A waveguide of width 3 with two bulges

x | 0 | 2 | 5 | 8 | 10 | 16 | 22 | 28 | 32 | 36 | 37
ceiling | 3 | 1 | 2 | 5 | 1 | 2 | −1 | −2 | −2 | 0 | −1
floor | 0 | −1 | 0 | 1 | 0 | −1 | −3 | −5 | −4 | −5 | −4

Two hard walls run straight between these heights, and level beyond them. Bound the eigenvalues λₙ of −∇² below the continuum.

Bounds are rounded outwards (lower ones down, upper ones up), and all levels with the potential V are rounded down. Gaps and percentages come from the printed numbers.

The continuum's edge is π²/9 = 1.096623. A cross-section of width w costs at least V = π²/w², so the lowest level of −f″ + Vf is a lower bound. Trial states f(x) times the local transverse ground state instead see W = V + (π²(a² + ab + b²)/3 + (a − b)²/4)/w², where a and b are the floor's and ceiling's slopes. So every level of −f″ + Wf is an upper bound (Born–Huang).

x | w | a, b | Ww²
0 to 2 | 3 to 2 | −1/2, −1 | 19π²/12 + 1/16 = 15.69
2 to 5 | 2 | 1/3, 1/3 | 10π²/9 = 10.97
5 to 8 | 2 to 4 | 1/3, 1 | 40π²/27 + 1/9 = 14.73
8 to 10 | 4 to 1 | −1/2, −2 | 11π²/4 + 9/16 = 27.70
10 to 16 | 1 to 3 | −1/6, 1/6 | 109π²/108 + 1/36 = 9.989
16 to 22 | 3 to 2 | −1/3, −1/2 | 127π²/108 + 1/144 = 11.61
22 to 28 | 2 to 3 | −1/3, −1/6 | 115π²/108 + 1/144 = 10.52
28 to 32 | 3 to 2 | 1/4, 0 | 49π²/48 + 1/64 = 10.09
32 to 36 | 2 to 5 | −1/4, 1/2 | 17π²/16 + 9/64 = 10.63
36 to 37 | 5 to 3 | 1, −1 | 4π²/3 + 1 = 14.16

At the energy edge − κ², the solution that decays on the left starts with f′/f = κ. By Sturm, a level lies lower exactly if f has a node or ends with f′/f < −κ. In unit steps, integrate with each step's least V at κ = 0.61, and with its largest W at κ = 0. The integration carries unrounded values.

to x | w there | least V | f′/f | largest W | f′/f
1 | 5/2 | 1.097 | 0.610 | 2.510 | 0.987
2 | 2 | 1.579 | 0.867 | 3.922 | 1.651
3 | 2 | 2.467 | 1.282 | 2.742 | 1.308
4 | 2 | 2.467 | 1.317 | 2.742 | 1.284
5 | 2 | 2.467 | 1.320 | 2.742 | 1.283
6 | 8/3 | 1.388 | 0.894 | 3.683 | 1.594
7 | 10/3 | 0.888 | 0.568 | 2.072 | 1.054
8 | 4 | 0.617 | 0.287 | 1.326 | 0.640
9 | 5/2 | 0.617 | 0.135 | 4.433 | 1.781
10 | 1 | 1.579 | 0.730 | 27.704 | 5.2
11 | 4/3 | 5.552 | 2.170 | 9.989 | 2.986
12 | 5/3 | 3.553 | 1.697 | 5.619 | 2.137
13 | 2 | 2.467 | 1.344 | 3.596 | 1.601
14 | 7/3 | 1.813 | 1.076 | 2.497 | 1.217
15 | 8/3 | 1.388 | 0.860 | 1.835 | 0.914
16 | 3 | 1.097 | 0.674 | 1.405 | 0.652
17 | 17/6 | 1.097 | 0.628 | 1.447 | 0.610
18 | 8/3 | 1.229 | 0.690 | 1.633 | 0.702
19 | 5/2 | 1.388 | 0.788 | 1.858 | 0.840
20 | 7/3 | 1.579 | 0.902 | 2.133 | 0.993
21 | 13/6 | 1.813 | 1.025 | 2.474 | 1.155
22 | 2 | 2.102 | 1.159 | 2.903 | 1.330
23 | 13/6 | 2.102 | 1.172 | 2.629 | 1.245
24 | 7/3 | 1.813 | 1.058 | 2.240 | 1.089
25 | 5/2 | 1.579 | 0.944 | 1.932 | 0.940
26 | 8/3 | 1.388 | 0.838 | 1.683 | 0.800
27 | 17/6 | 1.229 | 0.739 | 1.479 | 0.666
28 | 3 | 1.097 | 0.646 | 1.310 | 0.533
29 | 11/4 | 1.097 | 0.620 | 1.334 | 0.504
30 | 5/2 | 1.305 | 0.729 | 1.615 | 0.662
31 | 9/4 | 1.579 | 0.891 | 1.993 | 0.898
32 | 2 | 1.950 | 1.081 | 2.523 | 1.164
33 | 11/4 | 1.305 | 0.822 | 2.657 | 1.242
34 | 7/2 | 0.806 | 0.500 | 1.405 | 0.715
35 | 17/4 | 0.546 | 0.203 | 0.868 | 0.263
36 | 5 | 0.395 | −0.137 | 0.588 | −0.268
37 | 3 | 0.395 | −0.602 | 1.573 | 0.189

The first ends above −0.61 with no node, so no level is below 0.7245. The second fails to show binding. These and finer steps give these levels, where with V only the first is a bound:

step | levels with V | with W
1 | 0.7257, 1.0691 | unbound
1/4 | 0.8067 | 0.9766
1/32 | 0.8368 | 0.9352

Cutting off a lead 1.5 widths down with a Robin wall of coefficient κ leaves a tail that costs at least its threshold minus κ². So λₙ is at least the smaller of that and the cut region's n-th level, which finite elements bound by Lehmann–Goerisch. The same functions, with tails that decay at the rate κ, give upper bounds. Binding is the edge minus the upper bound.

n | κ | lower | upper | binding/edge | gap/binding
1 | 0.445 | 0.898484 | 0.898488 | 18.1% | 0.0020%

Neumann cuts at x = 0 and 37 leave level 2 at or above 1.471, so exactly one level lies below the edge. Of the binding energy of λ₁, in steps of 1/32, V gives 131%, and W gives 81%.